Chiral Rabi model with a Kerr term and a cross-Kerr term: which of two sectors lies lower

A doublet (σz = ±1, σ₊ = σ₋† = |↑⟩⟨↓|) couples to untruncated oscillators a and b. In units of a's quantum,
H = a†a + b†b + 0.1σz + 0.1a†²a² + 0.05a†a b†b + (aσ₊ + a†σ₋) + (b†σ₊ + bσ₋).
E₁ is the lowest energy among the states that H connects to |0,0,↓⟩ (no quanta in a, none in b), and E₂ the same for |0,1,↓⟩. Enclose E₂ − E₁.

Bounds are rounded outwards (lower ones down, upper ones up), and pivots are rounded down. Gaps come from the printed numbers.

First sector. aσ₊ annihilates |0,0,↓⟩, and b†σ₊ and a†σ₋ alternately generate |0,0,↓⟩, |0,1,↑⟩, |1,1,↓⟩, |1,2,↑⟩, |2,2,↓⟩, …. In this chain d(n) = ⟨n|H|n⟩ and β(n) = ⟨n−1|H|n⟩², counting sites from 0.
|j,j,↓⟩: d(2j) = j + j − 0.1 + 0.1j(j−1) + 0.05j² = 0.15j² + 1.9j − 0.1, β(2j) = j.
|j,j+1,↑⟩: d(2j+1) = j + (j+1) + 0.1 + 0.1j(j−1) + 0.05j(j+1) = 0.15j² + 1.95j + 1.1, β(2j+1) = j+1.
Thus d = −0.1, 1.1, 1.95, 3.2, 4.3, 5.6, 6.95, 8.3, … and β = 0, 1, 1, 2, 2, 3, 3, 4, ….

Second sector. aσ₊ annihilates |0,1,↓⟩, and b†σ₊ and a†σ₋ alternately generate |0,1,↓⟩, |0,2,↑⟩, |1,2,↓⟩, |1,3,↑⟩, |2,3,↓⟩, ….
|j,j+1,↓⟩: d(2j) = j + (j+1) − 0.1 + 0.1j(j−1) + 0.05j(j+1) = 0.15j² + 1.95j + 0.9, β(2j) = j.
|j,j+2,↑⟩: d(2j+1) = j + (j+2) + 0.1 + 0.1j(j−1) + 0.05j(j+2) = 0.15j² + 2j + 2.1, β(2j+1) = j+2.
Thus d = 0.9, 2.1, 3, 4.25, 5.4, 6.7, 8.1, 9.45, … and β = 0, 2, 1, 3, 2, 4, 3, 5, ….

In the first sector, ψ = (10, −7, 3, −1) has Σψ² = 159 and Σdψ² = −10 + 53.9 + 17.55 + 3.2 = 64.65, and the links subtract 2(70√1 + 21√1 + 3√2) ≥ 190.48, so ⟨H⟩ ≤ (64.65 − 190.48)/159 ≤ −0.791. For any weight q > 0, a link can lower the energy by at most qψ(n)² + (β/q)ψ(n−1)², by a completed square. So H ≥ diag R, with R(n) = d(n) − q(n) − β(n+1)/q(n+1) and q(0) = 0. In the second sector, q(2j) = 2j and q(2j+1) = 1.25(j+2) give
R(2j) = 0.15j² + 1.95j + 0.9 − 2j − 0.8 = 0.15j² − 0.05j + 0.1,
R(2j+1) = 0.15j² + 2j + 2.1 − 1.25(j+2) − 0.5 = 0.15j² + 0.75j − 0.9.
Beyond site 3, R(n) ≥ R(4) = 0.6 ≥ x = −0.176, so there the pivots of H − x, eliminated inwards by p(n) = d(n) − x − β(n+1)/p(n+1), are at least q(n). From q(4) = 4, rounding down:
p(3): 4.426 − 2/4 → 3.926
p(2): 3.176 − 3/3.926 → 2.411
p(1): 2.276 − 1/2.411 → 1.861
p(0): 1.076 − 2/1.861 → 0.001
All are positive, so E₂ ≥ −0.176 > −0.791 ≥ E₁.

Conversely, for E₂, ψ = (20, −15, 6, −2) has Σψ² = 665 and Σdψ² = 360 + 472.5 + 108 + 17 = 957.5, and the links subtract 2(300√2 + 90√1 + 12√3) ≥ 1070.09, so ⟨H⟩ ≤ (957.5 − 1070.09)/665 ≤ −0.169. For E₁, q(2j) = 1.6j and q(2j+1) = 1.6(j+1) give
R(2j) = 0.15j² + 1.9j − 0.1 − 1.6j − 0.625 = 0.15j² + 0.3j − 0.725,
R(2j+1) = 0.15j² + 1.95j + 1.1 − 1.6(j+1) − 0.625 = 0.15j² + 0.35j − 1.125.
Beyond site 3, R(n) ≥ R(5) = 0.175 ≥ x = −0.799, and from q(4) = 3.2:
p(3): 3.999 − 2/3.2 → 3.374
p(2): 2.749 − 2/3.374 → 2.156
p(1): 1.899 − 1/2.156 → 1.435
p(0): 0.699 − 1/1.435 → 0.002
Hence 0.615 ≤ E₂ − E₁ ≤ −0.169 + 0.799 = 0.63.

With more digits, and the two gaps' sum relative to the splitting of about 0.622:
last site kept | E₁ | E₂ | both gaps/splitting | decided | time
1 | [−0.86, −0.66] | [−0.21, −0.03] | 0.61 | yes | 10 ms
2 | [−0.800, −0.767] | [−0.178, −0.140] | 0.11 | yes | 6 ms
3 | [−0.7977, −0.7917] | [−0.1751, −0.1701] | 0.018 | yes | 6 ms
4 | [−0.79570, −0.79515] | [−0.17420, −0.17355] | 0.0019 | yes | 7 ms
5 | [−0.795593, −0.795544] | [−0.174040, −0.173999] | 1.4e-4 | yes | 6 ms
So 0.621504 ≤ E₂ − E₁ ≤ 0.621594 from the last row, against 1 without the coupling. The last row's upper states have ⟨a†a⟩ ≈ 0.0752, ⟨b†b⟩ ≈ 0.387 and ⟨σz⟩ ≈ −0.376, against ⟨a†a⟩ ≈ 0.0703, ⟨b†b⟩ ≈ 1.42 and ⟨σz⟩ ≈ −0.298 (uncertified).

With the couplings scaled by λ:
λ | E₂ − E₁
0.25 | [0.952, 0.953]
0.5 | [0.847, 0.848]
0.75 | [0.731, 0.732]
1 | [0.621, 0.622]
1.25 | [0.522, 0.523]
1.5 | [0.434, 0.435]
2 | [0.290, 0.291]